Confining the equilibrium size of ¹Σg⁺ in two electrons on four charges 2/3 (line with spacings R, 2R and R)

Two electrons move in the continuum around fixed point charges: X(1), X(2), X(3) and X(4) lie on a line in that order, with spacings R, 2R and R. In atomic units Ĥ = h₁ + h₂ + 1/r₁₂ + C/R, with h = −∇²/2 − (2/3)/r_X(1) − (2/3)/r_X(2) − (2/3)/r_X(3) − (2/3)/r_X(4). Here C/R is the centres' exact repulsion, so C is 2·(4/9)/1 + (4/9)/2 + 2·(4/9)/3 + (4/9)/4 ≈ 1.519. The point group is D∞h, of whose rotations about the z axis only multiples of 45° are used to sort the states. E(R) is the lowest level in ¹Σg⁺ (totally symmetric). Where is its minimum, with the shape held fixed?

Bounds are rounded outwards (lower ones down, upper ones up), C is rounded down in the bound for small R, and each chord's constant term comes from its rounded slope. Gaps and percentages come from the printed numbers, and the gaps are rounded up.

At each size, h is replaced by certified lower bounds on its levels, and 1/r₁₂ by the smaller (Q r₁₂ Q)⁻¹ on a set Q of orbital pairs. That is Bazley's lower bound on E, and it also gives a ρ below the next level. A normalized ψ of K correlated Gaussians gives the upper bound λ, with residual r = (Ĥ − λ)ψ. For a shift c that makes Ĥ + c positive, (Ĥ − E)(Ĥ − ρ)/(Ĥ + c) ≥ 0. This weighted form of Temple's inequality puts E within the gap μ(ρ + c)/(ρ − λ) of λ, for a certified μ ≥ ⟨r|(Ĥ + c)⁻¹|r⟩, rounded up far enough to cover the rounding of λ. An uncertified scan with a small basis locates the well and guides the choice of sizes. At R = 1.95, where ρ = −0.466 and c = 1.912:

K | λ | weighted gap
8 | −0.6988 | 0.00861·1.446/0.2328 ≤ 0.0535
16 | −0.7018 | 0.00192·1.446/0.2358 ≤ 0.0118
32 | −0.70250 | 0.000334·1.446/0.23650 ≤ 0.00205
64 | −0.702609 | 3.45×10⁻⁵·1.446/0.236609 ≤ 0.000211
128 | −0.7026214 | 3.25×10⁻⁶·1.446/0.2366214 ≤ 0.0000199
256 | −0.70262251 | 3.95×10⁻⁷·1.446/0.23662251 ≤ 0.00000242

The well's lowest upper bound is U = −0.70262251, at R = 1.95. Other sizes, each with its own c, can do with fewer Gaussians where they lie well above that:

R | Bazley | ρ | K | λ | weighted gap | best lower bound L | seconds
0.4 | 0.4198 | 1.382 | 8 | 0.4567 | 0.00963·4.586/0.9253 ≤ 0.0478 | 0.4198 | 8.0
0.95 | −0.5835 | −0.063 | 8 | −0.5672 | 0.0107·2.379/0.5042 ≤ 0.0505 | −0.5835 | 8.0
1.5 | −0.6908 | −0.404 | 64 | −0.687607 | 4.02×10⁻⁵·1.594/0.283607 ≤ 0.000226 | −0.687833 | 12
1.78 | −0.7027 | −0.450 | 128 | −0.7008228 | 2.95×10⁻⁶·1.487/0.2508228 ≤ 0.0000175 | −0.7008403 | 22
1.89 | −0.7038 | −0.460 | 128 | −0.7023962 | 2.67×10⁻⁶·1.447/0.2423962 ≤ 0.0000160 | −0.7024122 | 25
1.93 | −0.7040 | −0.463 | 256 | −0.70259239 | 3.05×10⁻⁷·1.461/0.23959239 ≤ 0.00000186 | −0.70259425 | 72
1.944 | −0.7039 | −0.463 | 256 | −0.70261807 | 2.86×10⁻⁷·1.446/0.23961807 ≤ 0.00000173 | −0.70261980 | 70
1.95 | −0.7042 | −0.466 | 256 | −0.70262251 | 3.95×10⁻⁷·1.446/0.23662251 ≤ 0.00000242 | −0.70262493 | 73
1.964 | −0.7048 | −0.466 | 256 | −0.70261811 | 2.98×10⁻⁷·1.431/0.23661811 ≤ 0.00000181 | −0.70261992 | 71
1.98 | −0.7042 | −0.467 | 256 | −0.70258811 | 2.66×10⁻⁷·1.437/0.23558811 ≤ 0.00000163 | −0.70258974 | 72
2.03 | −0.7040 | −0.468 | 128 | −0.7023304 | 2.59×10⁻⁶·1.434/0.2343304 ≤ 0.0000159 | −0.7023463 | 26
2.18 | −0.7015 | −0.474 | 64 | −0.700255 | 2.96×10⁻⁵·1.4/0.226255 ≤ 0.000184 | −0.700439 | 13
2.7 | −0.6846 | −0.479 | 16 | −0.68288 | 0.00139·1.349/0.20388 ≤ 0.00920 | −0.6846 | 8.0
4.8 | −0.5920 | −0.509 | 8 | −0.5874 | 0.00787·1.325/0.0784 ≤ 0.1331 | −0.5920 | 7.4
10 | −0.4926 | −0.487 | 8 | −0.4881 | 0.00165·1.452/0.0011 ≤ 2.1780 | −0.4926 | 20

Scaling lengths by R turns R²Ĥ into a kinetic energy plus R times a fixed potential, so R²E is concave and lies above its chords. Between sizes a and b, R²(E − U) is therefore at least its own chord less |U|(R − a)(b − R). Give each size with L > U the reach w = R√((L − U)/|U|), rounded down. By Cauchy–Schwarz, E stays above U between two sizes whose reaches add up to more than the step between them:

R | L − U | w | w + next w, against the step
0.4 | 1.12242251 | 0.505 | 0.896 > 0.55
0.95 | 0.11912251 | 0.391 | 0.608 > 0.55
1.5 | 0.01478951 | 0.217 | 0.3066 > 0.28
1.78 | 0.00178221 | 0.0896 | 0.1222 > 0.11
1.89 | 0.00021031 | 0.0326 | 0.0448 > 0.04
1.93 | 0.00002826 | 0.0122 | 0.01601 > 0.014
1.944 | 0.00000271 | 0.00381 | —
1.95 | −0.00000242 | no reach | —
1.964 | 0.00000259 | 0.00377 | 0.01727 > 0.016
1.98 | 0.00003277 | 0.0135 | 0.0537 > 0.05
2.03 | 0.00027621 | 0.0402 | 0.1612 > 0.15
2.18 | 0.00218351 | 0.121 | 0.553 > 0.52
2.7 | 0.01802251 | 0.432 | 2.332 > 2.1
4.8 | 0.11062251 | 1.9 | 7.36 > 5.2
10 | 0.21002251 | 5.46 | —

For small R, uniting the centres and dropping the electrons' repulsion (1s², charge 8/3) gives E ≥ −64/9 + 1.5185/R, which is at least 0.48 up to R = 0.2. Its reach there is 0.259, and 0.764 > 0.2 joins it to R = 0.4. For large R, the lowest level of h is above −0.3452 at R = 10 and never falls on stretching (Lieb and Simon), so from there on E ≥ −0.6904 > U. Over all R, then, E is lowest between R = 1.944 and 1.964 (±0.51%). The chords there, rounded down to R²E ≥ 2.66981135 − 2.73925264R and 2.68822126 − 2.74869362R, keep E above −0.7026251 and −0.7026316, so that minimum is in [−0.7026316, −0.70262251]. The minimum is between 0.25817806 and 0.2581872 below separated centres with one 1s electron on a charge 2/3 and one 1s electron on another charge 2/3 (−2/9 − 2/9 = −4/9), a depth known to ±0.0018%. Other ways of breaking up, or of changing shape, may lie lower. Bazley's bounds alone first exceed U at R = 1.5 and 2.18, going outwards.